Delsarte–Yudin and Cohn–Woo three-point bounds for 18 particles on the sphere S⁴ with the Coulomb repulsion 1/r

N = 18 classical particles lie on the unit sphere in ℝ⁵, and r is the chord between two. The energy E sums 1/r over all 153 pairs, and E₀ is its minimum.

Bounds are rounded outwards (lower ones down, upper ones up). The percentages that pairs and triples leave or close come from the printed bounds.

With t = x·y = 1 − r²/2, a pair has f(t) = 1/(2 − 2t)^(1/2). The zonal polynomials of S⁴ are P₁ = t, P₂ = (5t² − 1)/4, P₃ = (7t³ − 3t)/4, P₄ = (21t⁴ − 14t² + 1)/8, … By the addition theorem, each structure factor S_k = 1 + (1/9) Σ_pairs P_k(t) is a sum of squares. For h = Σ c_k P_k,
E = 162 c₀ − 9 h(1) + Σ_pairs (f − h) + 9 Σ_(k≥1) c_k S_k,
so E₀ ≥ 162 c₀ − 9 h(1) if h ≤ f and c₁, c₂, … ≥ 0.

Where should h touch f? The uniform moments are ⟨t^j⟩ = 0, 1/5, 0, 3/35, … If S₁ to S_m vanished, a particle's 17 partners would have Σ t^j = 18⟨t^j⟩ − 1 = −1, 13/5, −1, 19/35, … up to j = m. Rule m, the Gauss or Radau quadrature for these sums, puts w partners at each root t of a polynomial. As f's derivatives are nonnegative, its Hermite interpolant there is an h ≤ f. Each has c_k ≥ 0, and proves E₀ ≥ 9 Σ w f. The last column is the rule's own 1 + Σ w P_(m+1)(t), which no real configuration can make negative. All entries are calculated from the unrounded t and w.
m | polynomial | t (w) | f(t) | lower bound | S_(m+1)
1 | 17t + 1 | −1/17 (17) | 0.6872 | 105.13 | −3.2
2 | (t + 1)(10t − 1) | −1 (2.45), 1/10 (14.55) | 0.5000, 0.7454 | 108.61 | −2.5
3 | 15t² + 5t − 2 | −0.568 (6.22), 0.235 (10.78) | 0.5647, 0.8083 | 110.040 | 0.36
At m = 4 the rule needs w = −0.60 at t = −1. Rule 3 has S₅ = 2.6, S₆ = 1.3, S₇ = −0.16, S₈ = 1.0, S₉ = 1.3. Imposing S_k ≥ 0 up to k = 16 gives 110.060.

For an explicit h of degree 3, round the nodes to −0.6, −0.6, 0.2, 0.2 (doubled where h is tangent). Calculated unrounded and shown to 5 decimals, f's divided differences are
order 0: 0.55902, 0.55902, 0.79057, 0.79057
order 1: 0.17469, 0.28944, 0.49411
order 2: 0.14343, 0.25583
order 3: 0.1405
h = 0.55902 + 0.17469(t + 0.6) + 0.14343(t + 0.6)² + 0.1405(t + 0.6)²(t − 0.2)
= 0.70535 + 0.36367t + 0.28393t² + 0.1405t³
= 0.76214 + 0.42389 P₁ + 0.22714 P₂ + 0.08028 P₃.
Here f − h = (t + 0.6)²(t − 0.2)² f⁽⁴⁾(ξ)/24 ≥ 0, h(1) = 1.49345 and E₀ ≥ 110.02.

Could real particles follow rule 3? Call its shells A, B. The polynomials ℓ_a = Σ ℓ_ak P_k that are 1 on shell a and 0 on the others are 0.2924 − 1.2457 P₁, 0.7076 + 1.2457 P₁. Sums of their products would be uniform averages, so a pair in shell c, at t, would carry 18 Σ ℓ_ak ℓ_bk P_k(t)/n_k − ℓ_a(1)δ_bc − ℓ_b(1)δ_ac triangles with the other sides a and b, where n_k = 1, 5 counts harmonics. The table uses the unrounded t and ℓ.
ab on c | Gram determinant | count
AA on A | −0.335 | 0.272
AB on A | 0.451 | 4.944
BB on A | 0.505 | 5.84
AA on B | 0.451 | 2.85
AB on B | 0.505 | 3.366
BB on B | 0.861 | 6.418
The count is positive, although a negative determinant forbids the triangle, for AA on A. About one particle, each of its B partners would see others at azimuthal cosines −0.659 (×3.366), 0.19 (×6.418), so (from the unrounded values) their structure factors on S³ would start 0, 0, 0.16, 0.95, 2.68, 0.58, −0.1, first negative at k = 7.

For three distinct particles x, y, z let u = x·y, v = x·z, p = y·z − uv and q = (1 − u²)(1 − v²). The zonal polynomials of the azimuths about x become Q₀ = 1, Q₁ = p, Q₂ = (4p² − q)/3, Q₃ = 2p³ − pq, Q₄ = (16p⁴ − 12p²q + q²)/5, Q₅ = (16p⁵ − 16p³q + 3pq²)/3, … Averaged over triples, M_k[i, j] = 16⟨u^i v^j Q_k⟩ + ⟨u^(i+j) (1 − u²)^k⟩ is positive semidefinite, by the same addition theorem, and the Gram determinant requires q ≥ p². A semidefinite program adds this up to total degree D, and interval arithmetic verifies its bound.
D | moments | nearest shells t (w) with w > 0.06, uncertified | lower bound | seconds
6 | 22 | −0.6 (4.6), −0.41 (1.8), 0.24 (10.6) | no gain | 0.3
8 | 40 | −0.61 (4.5), −0.42 (1.9), 0.24 (10.6) | no gain | 0.2
10 | 66 | −0.68 (1.2), −0.53 (4.9), 0.03 (1), 0.25 (9.9) | 110.077 | 0.8
12 | 101 | −0.7 (0.8), −0.56 (5), −0.29 (0.6), 0.11 (1.2), 0.25 (9.4) | 110.082 | 1.9
14 | 146 | …, −0.6 (3.8), −0.45 (2.1), −0.09 (0.5), 0.24 (9.2), 0.3 (1.1) | 110.085 | 10
16 | 203 | …, −0.52 (3.5), −0.24 (0.7), 0.1 (0.6), 0.25 (9.7), 0.33 (0.2) | 110.088 | 19

The best of 1000 numerical descents has, numerically, 4 kinds of site (8 + 4 + 4 + 2), with t from −0.751 to 0.383. Its verified energy gives 110.088 ≤ E₀ ≤ 110.205. Random positions average 122.40, so the correlation energy (the amount that the upper bound saves) is 12.20. Pairs alone leave 1.2% of the correlation energy. Triples close 0% of that at D = 6, 0% at D = 8, 11.7% at D = 10, 15.2% at D = 12, 17.2% at D = 14 and 19.3% at D = 16, leaving 0.96%.

At D = 10 the gain over pairs (uncertified) falls to 2% without q ≥ p², 89% without M₀, 15% without M₁ and under 1% without M₂. It stays above 95% without any one of M₃, M₄ and M₅. At D = 16, S₁ to S₇ are 0, 0, 0.0051, 0.47, 2.4, 1.3, 0.10 in the relaxed optimum (where 0 means under 10⁻⁴) and 1.3×10⁻⁶, 0.0064, 0.067, 0.51, 2.3, 1.3, 0.20 in the trial. On the trial, the certificate's slack comes from penalized triangles (48%), M₂ (28%), M₁ (14%) and smaller terms (10%). No pair's slack can exceed the gap, so interval bounds on it show that a ground state has every r ≥ 0.34.